Weighted cluster bounds for the Kondo lattice model on the stacked honeycomb lattice at n = 1

Spin-½ electrons move on an infinite three-dimensional lattice with sites A and B in each cell. Each site i also has a localized spin ½, labelled i′. Each cell's bonds, with the far end's cell offset in brackets, are of two types:
  α: A–B, B–A(1,0,0), B–A(0,1,0), with t = 1
  β (between layers): A–A(0,0,1), B–B(0,0,1), with t = 0.5
Each site has five bonds.

  H = −Σ_bonds t T_ij + Σ_sites J_K S_i·S_i′,

with T_ij = Σ_σ (c†_iσ c_jσ + h.c.) and S_i the spin at i. Here J_K = 3. There is n = 1 electron per site, and e is the ground-state energy per site. How well do clusters of 2 to 6 sites, and stars, bound e from below?

Bounds are rounded outwards (lower ones down, upper ones up), and levels are rounded down unless marked “about”. Gaps and percentages come from the printed numbers.

Single bonds. Sharing each site's terms equally among its bonds writes H as a sum of two-site operators h.
  α, 3 per cell: h = −T_12 + 0.6(S_1·S_1′ + S_2·S_2′). With N = 0 to 4 electrons the lowest levels are 0, −0.15 − 0.1√139 ≥ −1.3290, −2.0925, −0.15 − 0.1√139 ≥ −1.3290 and 0.
  β, 2 per cell: h = −0.5 T_12 + 0.6(S_1·S_1′ + S_2·S_2′). The levels are 0, −0.85, −1.2350, −0.85 and 0.
The minima add, so e ≥ [3 × (−2.0925) + 2 × (−1.235)]/2 ≥ −4.3738.

Stars. Give each site its own terms and half of each of its bonds. Its neighbours then enter through a single orbital 2, with hopping ½√(Σt²).
  Σt² = 3 × 1² + 2 × 0.5², so h = −√0.875 T_12 + 3 S_1·S_1′, with lowest levels 0, −1.125 − 0.125√137 ≥ −2.5881, −2.7010, −1.125 − 0.125√137 ≥ −2.5881 and 0 for N = 0 to 4.
So e ≥ 2 × (−2.7010)/2 = −2.7010.

Upper bounds come from trial states. Uncorrelated sites, filled at random so as to minimize just the on-site terms, have energy −2.25. A Fermi sea among frozen local spins (hardly any net spin) gives e ≤ −1.8361. Separate rods holding 1/2 of the bonds, in matrix-product states of bond dimension 120, give e ≤ −2.5358. A gap is the distance from a lower bound to −2.5358, relative to the energy −2.25 + 2.5358 = 0.2858 gained over the uncorrelated sites.

Anderson's clusters. Averaging a ground state over the lattice's symmetries keeps its energy and gives equivalent terms equal means. All sites are equivalent. So if a cluster operator h has the same total coefficient, for each type of term, as one cell of H, then 2e = ⟨h⟩, which is at least the lowest level λ of h over all sectors of particle number and Sᶻ. Particle–hole symmetry makes a chemical potential unnecessary. A cluster's means refer to the lowest state of h, or to a mixture if there are several. The table gives the lower bound on e when each total is shared equally, and when the shares are optimized. Sites are named by position, so B100 is site B of cell (1,0,0).
row | sites | shape | bonds | largest sector | equal weights | optimized | gap | seconds
(a) | A000 B000 A001 | path | 1α 1β | 56 | −4.0354 | −3.5877 | 368% | <0.1
(b) | A000 B000 A001 B001 | 4-ring | 2α 2β | 346 | −3.4962 | −3.4962 | 336% | <0.1
(c) | A000 B000 B001 A010 | star | 2α 1β | 346 | −3.4558 | −2.9812 | 156% | 0.2
(d) | A000 B000 A001 B001 A010 | 4-ring, one dangling site | 3α 2β | 2252 | −3.2635 | −2.9740 | 153% | 4
(e) | A000 B000 B001 A010 A100 | star | 3α 1β | 2252 | −3.2926 | −2.7703 | 82% | 2
(f) | A000 B000 A001 B001 A010 A011 | two 4-rings | 4α 3β | 15184 | −3.1423 | −2.9517 | 146% | 59
(g) | B000 A001 B001 B002 A011 A101 | star | 3α 2β | 15184 | −3.3024 | −2.6986 | 57% | 60
With equal weights (g) loses to some smaller cluster. Optimized, (c) with 4 sites beats every equal-weight row. At equal size, optimized (c) beats (b), (e) beats (d) and (g) beats (f) despite having fewer bonds.

Number the sites as listed, from 1. Row (a) has bonds α 12, β 13. Its optimized weights round to
  h = −3 T_12 − T_13 + 5.41 S_1·S_1′ + 0.59 S_2·S_2′.
With 0, 1, 2, … electrons the lowest levels are about 0.00, −5.79, −7.171, −7.175, −7.171, −5.79, 0.00. The proved minimum gives e ≥ −7.1753/2 ≥ −3.5877.

Row (c) has bonds α 12 24, β 23. Its optimized weights round to
  h = −3(T_12 + T_24)/2 − T_23 + 0.11(S_1·S_1′ + S_4·S_4′)/2 + 5.89 S_2·S_2′.
The levels are about 0.00, −5.43, −5.928, −5.959, −5.962, −5.959, −5.928, −5.43, 0.00. The proved minimum gives e ≥ −5.9624/2 = −2.9812.

Row (e) has bonds α 12 24 25, β 23. In its certificate, h is the sum over rows of the coefficient times the average of the operators.
operators | equal share | mean at equal shares (uncertified) | optimized coefficient, rounded
S_i·S_i′, total 6:
  S_1·S_1′, S_4·S_4′, S_5·S_5′ | 3/5 | −0.59 | 0.07
  S_2·S_2′ | 1/5 | −0.22 | 5.91
  S_3·S_3′ | 1/5 | −0.59 | 0.02
The terms that leave no choice add −3(T_12 + T_24 + T_25)/3 − T_23.
The levels are about 0.00, −5.20, −5.500, −5.514, −5.528, −5.541, −5.528, −5.514, −5.500, −5.20, 0.00. The proved minimum gives e ≥ −5.5406/2 = −2.7703. Equal weights let ⟨S_2·S_2′⟩ exceed ⟨S_3·S_3′⟩ by 0.37, and the optimum brings both to about −0.54.

Reweighting (e) gains 0.5223, or 69% of its gap at equal weights.

The gap 0.2345 of (e) splits among the terms of H by the difference of their uncertified means:
term | coefficient per site | mean in the bound | in the best trial state | part of the gap
T_ij on α bonds | −1.5 | 0.5692 | 0.3863 | 0.274
T_ij on β bonds | −0.5 | 0.5692 | 0.0000 | 0.285
S_i·S_i′ | 3 | −0.5440 | −0.6521 | −0.324

Result: −2.6986 ≤ e ≤ −2.5358, a gap of 57%. The lower bound comes from row (g), by a separate certificate that is not shown.